Testing seven moments of two boson modes

The a are boson annihilation operators. Does any state have these means?
  (a) ⟨a₂²⟩ = 0.1, ⟨a₁a₂⟩ = −1, ⟨a₁†a₁⟩ = 1.76, ⟨a₂†a₁⟩ = 0.56, ⟨a₂†a₂⟩ = 0.26, ⟨a₁†a₁a₂²⟩ = 0, ⟨a₁†a₂†a₁a₂⟩ = 0.06
  (b) ⟨a₂²⟩ = −0.6, ⟨a₁a₂⟩ = 0.5, ⟨a₁†a₁⟩ = 0.4, ⟨a₂†a₁⟩ = 0.5, ⟨a₂†a₂⟩ = 0.4, ⟨a₁†a₁a₂²⟩ = −0.1, ⟨a₁†a₂†a₁a₂⟩ = 0.3
  (c) ⟨a₂²⟩ = −0.2, ⟨a₁a₂⟩ = 1.95, ⟨a₁†a₁⟩ = 0.25, ⟨a₂†a₁⟩ = −0.3, ⟨a₂†a₂⟩ = 1.85, ⟨a₁†a₁a₂²⟩ = 0.6, ⟨a₁†a₂†a₁a₂⟩ = 0.75
  (d) ⟨a₂²⟩ = −0.1, ⟨a₁a₂⟩ = −1.4, ⟨a₁†a₁⟩ = 0.8, ⟨a₂†a₁⟩ = −0.1, ⟨a₂†a₂⟩ = 0.4, ⟨a₁†a₁a₂²⟩ = −0.3, ⟨a₁†a₂†a₁a₂⟩ = 0.1

(a) For A = x₁ + x₂·a₁†a₂† + x₃·a₁†a₂ with real x, every state has ⟨A†A⟩ = xᵀMx ≥ 0. Here Mᵢⱼ is the real part of ⟨Oᵢ†Oⱼ⟩, for the operators O in A. The given means are real, so the adjoint of each operator has the same mean:
  M₁₁ = 1; M₁₂ = ⟨a₁a₂⟩; M₁₃ = ⟨a₂†a₁⟩
  M₂₂ = 1 + ⟨a₁†a₁⟩ + ⟨a₂†a₂⟩ + ⟨a₁†a₂†a₁a₂⟩; M₂₃ = ⟨a₂²⟩ + ⟨a₁†a₁a₂²⟩
  M₃₃ = ⟨a₂†a₂⟩ + ⟨a₁†a₂†a₁a₂⟩
With the given numbers, M = [[1, −1, 0.56], [−1, 3.08, 0.1], [0.56, 0.1, 0.32]]. No principal 2 × 2 minor is negative. Completing squares,
  50xᵀMx = (1/16)(28x₁ + 5x₂ + 16x₃)² + (1/16)(4x₁ − 235x₂)² − (26393/8)x₂².

The squared forms are independent, so a negative coefficient makes xᵀMx negative for some x, and no state has these means. For example, A = 2 − 2a₁†a₂ + a₁†a₂† demands 5 + 4⟨a₁a₂⟩ − 8⟨a₂†a₁⟩ + ⟨a₁†a₁⟩ − 4⟨a₂²⟩ + 5⟨a₂†a₂⟩ − 4⟨a₁†a₁a₂²⟩ + 5⟨a₁†a₂†a₁a₂⟩ ≥ 0, but 5 + 4·(−1) − 8·0.56 + 1.76 − 4·0.1 + 5·0.26 + 5·0.06 = −0.52.

(b) With the given numbers, M = [[1, 0.5, 0.5], [0.5, 2.1, −0.7], [0.5, −0.7, 0.7]]. Completing squares,
  10xᵀMx = (5/2)(2x₁ + x₂ + x₃)² + (1/18)(−19x₂ + 9x₃)² − (14/9)x₂².

No state has these means: A = 3 − 4a₁†a₂ − 2a₁†a₂† demands 13 − 12⟨a₁a₂⟩ − 24⟨a₂†a₁⟩ + 4⟨a₁†a₁⟩ + 16⟨a₂²⟩ + 20⟨a₂†a₂⟩ + 16⟨a₁†a₁a₂²⟩ + 20⟨a₁†a₂†a₁a₂⟩ ≥ 0, but 13 − 12·0.5 − 24·0.5 + 4·0.4 + 16·(−0.6) + 20·0.4 + 16·(−0.1) + 20·0.3 = −0.6.

(c) With the given numbers, M = [[1, 1.95, −0.3], [1.95, 3.85, 0.4], [−0.3, 0.4, 2.6]]. Completing squares,
  20xᵀMx = (1/20)(20x₁ + 39x₂ − 6x₃)² + (1/380)(19x₂ + 394x₃)² − (6808/19)x₃².

No state has these means: A = 4 + a₁†a₂ − 2a₁†a₂† demands 20 − 16⟨a₁a₂⟩ + 8⟨a₂†a₁⟩ + 4⟨a₁†a₁⟩ − 4⟨a₂²⟩ + 5⟨a₂†a₂⟩ − 4⟨a₁†a₁a₂²⟩ + 5⟨a₁†a₂†a₁a₂⟩ ≥ 0, but 20 − 16·1.95 + 8·(−0.3) + 4·0.25 − 4·(−0.2) + 5·1.85 − 4·0.6 + 5·0.75 = −1.2.

(d) With the given numbers, M = [[1, −1.4, −0.1], [−1.4, 2.3, −0.4], [−0.1, −0.4, 0.5]]. Completing squares,
  10xᵀMx = (1/5)(−x₁ − 4x₂ + 5x₃)² + (1/245)(49x₁ − 74x₂)² − (125/49)x₂².

No state has these means: A = 3 + 2a₁†a₂ + 2a₁†a₂† demands 13 + 12⟨a₁a₂⟩ + 12⟨a₂†a₁⟩ + 4⟨a₁†a₁⟩ + 8⟨a₂²⟩ + 8⟨a₂†a₂⟩ + 8⟨a₁†a₁a₂²⟩ + 8⟨a₁†a₂†a₁a₂⟩ ≥ 0, but 13 + 12·(−1.4) + 12·(−0.1) + 4·0.8 + 8·(−0.1) + 8·0.4 + 8·(−0.3) + 8·0.1 = −1.